LiH³⁺ at a bond length of 2: a moment bootstrap for the energy, and which identities to add

An electron moves around two fixed nuclei on the z axis: A, of charge 3, at z = −1, and B, of charge 1, at z = 1. Its distances are a from A and b from B. E is the ground-state energy. In atomic units, without the constant Coulomb energy between A and B,
  H = −∇²/2 + V, with V = −3/a − 1/b.
A large variational calculation gives E ≈ −5.00204 (computed), and the continuum starts at 0. The task is to prove a lower bound without a basis set.

The configurations are |a − b| ≤ 2 ≤ a + b. Let c = (a² + b² − 4)/(2ab), the cosine of the angle between the directions to A and B. The lowest state is unique and has no nodes, so it is a function of a and b. With Δ = ∇²,
  |∇a|² = 1, |∇b|² = 1, ∇a·∇b = c, Δa = 2/a, Δb = 2/b.

Let ψ be the lowest state, ⟨X⟩ the mean of X with weight |ψ|², and g = ∇ ln ψ. For any function f, ⟨f(H − E)⟩ = 0, which after integrating by parts reads
  ⟨f|g|²/2 + f(V − E) − Δf/4⟩ = 0.
For any vector field Y, integrating by parts gives
  ⟨Y·g + div Y/2⟩ = 0,
where div(h∇v) = ∇h·∇v + hΔv. Here Y and ∇f must stay bounded near the charges, have no jumps, and grow at most like a power, so that no boundary term is left. The bootstrap keeps a few of these identities, forgets that they come from a wave function, and allows any probability distribution of the configuration and of g that satisfies them. The bound is the lowest energy of any allowed distribution. An identity that this distribution already satisfies can't improve it alone. One that it violates may not either, if other distributions tie with it. To prove a bound, add the identities with multipliers, so that f and Y become sums. Completing the square in g gives
  ⟨f(V − E) − Δf/4 + div Y/2 − |Y|²/(2f)⟩ ≤ 0, provided that f ≥ 0.
So if the function in these brackets is nowhere negative with E₀ in place of E, then (E − E₀)⟨f⟩ ≥ 0, and E ≥ E₀. “Proved” means that this was verified rigorously for all configurations by Bernstein subdivision. Proved bounds are rounded down, and the gaps and their percentages come from the bounds and E as printed. Limits are for ε → 0⁺, and a vanishing probability can still add to a mean that is large there. The distributions are rounded, so they meet even the kept identities only to within about 3% of their terms.

Each round scans a list of 28 simple identities for single additions, taking each f with its matching Y. It also looks for groups, by adding all the identities up to some degree and, if they gain, dropping the least useful in turn. It sets aside additions that gain too little, are numerically doubtful, or would bring more than 6 new identities or 17 in all. Of the rest it keeps the one with the largest estimate of ln(old gap/new gap)/(n + 1), even if another has a better bound. Here n is the number of identities added, and the gap is to the computed E. Any other additions shown are picked afterwards, and only if their bounds are worse and don't nearly tie. The tests on the distributions also come afterwards, and play no part in the choice.

Start with (1), (2) and (3):
  (1) f = 1: ⟨|g|²⟩/2 − 3⟨1/a⟩ − ⟨1/b⟩ − E = 0.
  (2) Y = ∇a: ⟨∇a·g⟩ + ⟨1/a⟩ = 0.
  (3) Y = ∇b: ⟨∇b·g⟩ + ⟨1/b⟩ = 0.
With f = 1 and Y = 3∇a + ∇b, E ≥ −8 is proved, which leaves a gap of 3.0 to the computed E.
The allowed distribution with the lowest energy is about this one (computed), which no wave function has:
  probability 1 at a = 0.5, b = 2.5 (on the axis, on the side of A), with g = −3∇a − ∇b
  probability 3.6ε at a = 2 + ε, b = ε (at B), with g = −3∇a − ∇b
  probability 2ε at a = ε, b = 2 + ε (at A), with g = −3∇a − ∇b

Round 1. Some of the candidate identities, tested on this distribution with E = −8:
  (4) f = a: ⟨a|g|²⟩/2 − ⟨1/a⟩/2 − 3 − ⟨a/b⟩ − E⟨a⟩ = 0.
    Here the left side is 4.00 − 2.00 − 3.00 − 7.40 + 4.00 ≈ −4.40.
  (5) Y = a∇a: ⟨a∇a·g⟩ + 3/2 = 0.
    Here the left side is −2.00 + 1.50 ≈ −0.50.
  (6) Y = a∇b: ⟨a∇b·g⟩ + ⟨a/b⟩ + ⟨c⟩/2 = 0.
    Here the left side is −2.00 + 7.40 + 0.50 ≈ 5.90.
  (7) f = a³: ⟨a³|g|²⟩/2 − 3⟨a⟩ − ⟨a³/b⟩ − 3⟨a²⟩ − E⟨a³⟩ = 0.
    Here the left side is 1.0 − 1.5 − 28.9 − 0.8 + 1.0 ≈ −29.2.
  (8) Y = a³∇a: ⟨a³∇a·g⟩ + 5⟨a²⟩/2 = 0.
    Here the left side is −0.500 + 0.625 ≈ 0.125.
  (9) Y = a³∇b: ⟨a³∇b·g⟩ + ⟨a³/b⟩ + 3⟨a²c⟩/2 = 0.
    Here the left side is −0.5 + 28.9 + 0.4 ≈ 28.8.
  (10) f = b: ⟨b|g|²⟩/2 − ⟨1/b⟩/2 − 1 − 3⟨b/a⟩ − E⟨b⟩ = 0.
    Here the left side is 20.0 − 2.0 − 1.0 − 27.0 + 20.0 ≈ 10.0.
  (11) Y = b∇a: ⟨b∇a·g⟩ + ⟨b/a⟩ + ⟨c⟩/2 = 0.
    Here the left side is −10.0 + 9.0 + 0.5 ≈ −0.5.
  (12) Y = b∇b: ⟨b∇b·g⟩ + 3/2 = 0.
    Here the left side is −10.0 + 1.5 ≈ −8.5.
  (13) f = b²: ⟨b²|g|²⟩/2 − 3/2 − 3⟨b²/a⟩ − ⟨b⟩ − E⟨b²⟩ = 0.
    Here the left side is 50.0 − 1.5 − 61.5 − 2.5 + 50.0 ≈ 34.5.
  (14) Y = b²∇a: ⟨b²∇a·g⟩ + ⟨b²/a⟩ + ⟨bc⟩ = 0.
    Here the left side is −25.0 + 20.5 + 2.5 ≈ −2.0.
  (15) Y = b²∇b: ⟨b²∇b·g⟩ + 2⟨b⟩ = 0.
    Here the left side is −25.0 + 5.0 ≈ −20.0.
Adding identities to those kept so far would give (computed):
  (4), (5) and (6): E ≥ −5.33
  (7), (8) and (9): E ≥ −5.07
  (10), (11) and (12): E ≥ −5.12
  (13), (14) and (15): E ≥ −5.45
Keep (7), (8) and (9). Leaving one of them out would give, for example (computed):
  (7) and (8) alone: no gain (meaning under about 1% of what is left to gain)
With f = 1 + 0.018a³ and Y = (3.007 − 0.09a³)∇a + (0.045 + 0.14a³)∇b, E ≥ −5.071 is proved, which leaves a gap of 0.069.
The allowed distribution with the lowest energy is about this one (computed), which no wave function has:
  probability 0.5796 at a = 0.246, b = 2.246 (on the axis, on the side of A), with g = −3∇a − 0.047∇b
  probability 0.42 at a = 0.675, b = 1.325 (between A and B, on the side of A), with g = −2.96∇a − 0.088∇b
  probability 0.0004 at a = 6, b = 6 (in the midplane), with g = 3.36∇a − 6.2∇b
  probability 0.001ε at a = 2 + ε, b = ε (at B), with g = −2∇a − 1.02∇b

Round 2. Some of the candidate identities, tested on this distribution with E = −5.071:
  (4) as above.
    Here the left side is 1.84 − 1.49 − 3.00 − 0.28 + 2.17 ≈ −0.76.
  (5) as above.
    Here the left side is −1.25 + 1.50 ≈ 0.25.
  (6) as above.
    Here the left side is 0.373 + 0.280 + 0.080 ≈ 0.733.
  (10) as above.
    Here the left side is 8.4 − 0.3 − 1.0 − 18.3 + 9.4 ≈ −1.8.
  (12) as above.
    Here the left side is −2.38 + 1.50 ≈ −0.88.
  (16) Y = a²∇a: ⟨a²∇a·g⟩ + 2⟨a⟩ = 0.
    Here the left side is −0.692 + 0.857 ≈ 0.165.
  (15) as above.
    Here the left side is −6.83 + 3.72 ≈ −3.11.
Adding identities to those kept so far would give (computed):
  (4), (5) and (6): E ≥ −5.039
  (6) and (10): E ≥ −5.020
  (12): E ≥ −5.051
  (16): E ≥ −5.065
  (15): E ≥ −5.051
Keep (6) and (10). Leaving one of them out would give, for example (computed):
  (10) alone: E ≥ −5.056
  (6) alone: E ≥ −5.048
With f = 1 + 0.047b + 0.009a³ and Y = (3.283 − 0.08a³)∇a + (−0.003 + 0.21a + 0.09a³)∇b, E ≥ −5.0205 is proved, which leaves a gap of 0.018.
The allowed distribution with the lowest energy is about this one (computed), which no wave function has:
  probability 0.516 at a = 0.8, b = 2.39 (on the side of A), with g = −2.9∇a − 0.19∇b
  probability 0.33 at a = 0.5, b = 1.5 (between A and B, on the side of A), with g = −3.05∇a − 0.11∇b
  probability 0.15 at a = 0.09, b = 2.09 (on the axis, on the side of A), with g = −2.99∇a − 0.015∇b
  probability 0.004 at a = 2.23, b = 0.23 (on the axis, on the side of B), with g = −2.16∇a − 1.32∇b

Round 3. Some of the candidate identities, tested on this distribution with E = −5.0205:
  (17) f = a²b: ⟨a²b|g|²⟩/2 − ⟨a²/b⟩/2 − 3⟨b⟩/2 − ⟨a²⟩ − 3⟨ab⟩ − ⟨ac⟩ − E⟨a²b⟩ = 0.
    Here the left side is 4.17 − 0.14 − 3.06 − 0.43 − 3.79 − 0.11 + 4.62 ≈ 1.26.
  (18) Y = a²b∇a: ⟨a²b∇a·g⟩ + 2⟨ab⟩ + ⟨a²c⟩/2 = 0.
    Here the left side is −2.77 + 2.53 + 0.07 ≈ −0.17.
  (19) Y = ab∇b: ⟨ab∇b·g⟩ + 3⟨a⟩/2 + ⟨bc⟩/2 = 0.
    Here the left side is −1.31 + 0.90 + 0.29 ≈ −0.12.
  (20) f = ab: ⟨ab|g|²⟩/2 − ⟨a/b⟩/2 − ⟨b/a⟩/2 − ⟨a⟩ − 3⟨b⟩ − ⟨c⟩/2 − E⟨ab⟩ = 0.
    Here the left side is 5.71 − 0.16 − 3.01 − 0.60 − 6.13 − 0.07 + 6.35 ≈ 2.09.
  (21) Y = ab∇a: ⟨ab∇a·g⟩ + 3⟨b⟩/2 + ⟨ac⟩/2 = 0.
    Here the left side is −3.80 + 3.06 + 0.06 ≈ −0.68.
  (5) as above.
    Here the left side is −1.80 + 1.50 ≈ −0.30.
  (4) as above.
    Here the left side is 2.71 − 1.49 − 3.00 − 0.33 + 3.01 ≈ 0.90.
  (22) Y = a²b∇b: ⟨a²b∇b·g⟩ + 3⟨a²⟩/2 + ⟨abc⟩ = 0.
    Here the left side is −1.22 + 0.65 + 0.39 ≈ −0.18.
Adding identities to those kept so far would give (computed):
  (19): E ≥ −5.0188
  (19), (20) and (21): E ≥ −5.0152
  (5): E ≥ −5.0176
  (4) and (5): E ≥ −5.0171
  (17), (18) and (22): E ≥ −5.0108
Keep (17), (18) and (22). Leaving one of them out would give, for example (computed):
  (17) and (18) alone: E ≥ −5.0132
  (17) and (22) alone: E ≥ −5.0177
With f = 1 + 0.0218b − 0.01177a³ + 0.018a²b and Y = (3.1355 − 0.126a³ + 0.07a²b)∇a + (0.0011 + 0.17a + 0.08a³ − 0.02a²b)∇b, E ≥ −5.0111 is proved, which leaves a gap of 0.0091.
The allowed distribution with the lowest energy is about this one (computed), which no wave function has:
  probability 0.3579 at a = 0.28, b = 2.28 (on the axis, on the side of A), with g = −2.99∇a − 0.045∇b
  probability 0.28 at a = 0.881, b = 2.354 (on the side of A), with g = −2.95∇a − 0.16∇b
  probability 0.2 at a = 0.6, b = 1.4 (between A and B, on the side of A), with g = −3.03∇a − 0.11∇b
  probability 0.16 at a = 0.15, b = 1.85 (between A and B, on the side of A), with g = −3.01∇a − 0.025∇b
  probability 0.002 at a = 2.21, b = 0.21 (on the axis, on the side of B), with g = −2.06∇a − 1.36∇b
  probability 0.0001 at a = 5.02, b = 3.78 (on the side of B), with g = 4.69∇a − 6.93∇b

Round 4. Some of the candidate identities, tested on this distribution with E = −5.0111:
  (14) as above.
    Here the left side is −13.1 + 12.7 + 0.6 ≈ 0.2.
  (23) Y = a²∇b: ⟨a²∇b·g⟩ + ⟨a²/b⟩ + ⟨ac⟩ = 0.
    Here the left side is −0.297 + 0.205 + 0.099 ≈ 0.007.
  (12) as above.
    Here the left side is −1.97 + 1.50 ≈ −0.47.
  (5) as above.
    Here the left side is −1.49 + 1.50 ≈ 0.01.
Adding identities to those kept so far would give (computed):
  (14): E ≥ −5.0087
  (23): no gain
  (12): E ≥ −5.0091
  (5): no gain
Keep (14). With f = 1 + 0.0416b − 0.0154a³ + 0.0214a²b and Y = (3.1914 + 0.016b² − 0.14a³ + 0.08a²b)∇a + (0.0128 + 0.17a + 0.08a³ − 0.02a²b)∇b, E ≥ −5.0089 is proved, which leaves a gap of 0.0069.
The allowed distribution with the lowest energy is about this one (computed), which no wave function has:
  probability 0.353 at a = 0.728, b = 1.648 (on the side of A), with g = −3.01∇a − 0.14∇b
  probability 0.3 at a = 0.26, b = 2.26 (on the axis, on the side of A), with g = −2.99∇a − 0.05∇b
  probability 0.17 at a = 0.15, b = 1.85 (between A and B, on the side of A), with g = −3.01∇a − 0.035∇b
  probability 0.15 at a = 0.86, b = 2.86 (on the axis, on the side of A), with g = −2.95∇a − 0.15∇b
  probability 0.024 at a = 0.65, b = 1.35 (between A and B, on the side of A), with g = −3.03∇a − 0.13∇b
  probability 0.003 at a = 2.39, b = 0.46 (on the side of B), with g = −1.73∇a − 1.69∇b

Round 5. Some of the candidate identities, tested on this distribution with E = −5.0089:
  (4) as above.
    Here the left side is 2.33 − 1.49 − 3.00 − 0.28 + 2.57 ≈ 0.13.
  (5) as above.
    Here the left side is −1.54 + 1.50 ≈ −0.04.
  (24) f = a²: ⟨a²|g|²⟩/2 − 3/2 − ⟨a²/b⟩ − 3⟨a⟩ − E⟨a²⟩ = 0.
    Here the left side is 1.60 − 1.50 − 0.21 − 1.54 + 1.75 ≈ 0.10.
  (16) as above.
    Here the left side is −1.06 + 1.02 ≈ −0.04.
  (11) as above.
    Here the left side is −6.15 + 6.05 + 0.07 ≈ −0.03.
  (21) as above.
    Here the left side is −3.15 + 3.06 + 0.05 ≈ −0.04.
  (23) as above.
    Here the left side is −0.269 + 0.208 + 0.091 ≈ 0.030.
Adding identities to those kept so far would give (computed):
  (4) and (5): E ≥ −5.0081
  (11): E ≥ −5.0085
  (21): E ≥ −5.0086
  (16), (23) and (24): E ≥ −5.0044
Keep (16), (23) and (24). Leaving one of them out would give, for example (computed):
  (16) and (24) alone: E ≥ −5.0078
  (23) and (24) alone: E ≥ −5.0077
With f = 1 + 0.0371b − 0.076a² − 0.0157a³ + 0.0418a²b and Y = (3.11475 − 0.43a² + 0.027b² − 0.051a³ + 0.198a²b)∇a + (0.03074 + 0.096a + 0.15a² − 0.0145a³ − 0.05a²b)∇b, E ≥ −5.0045 is proved, which leaves a gap of 0.0025.
One more round was tried, but did not end in a better proved bound.

With 15 identities, the gap is 0.082% of the first one, and 0.049% of the binding energy.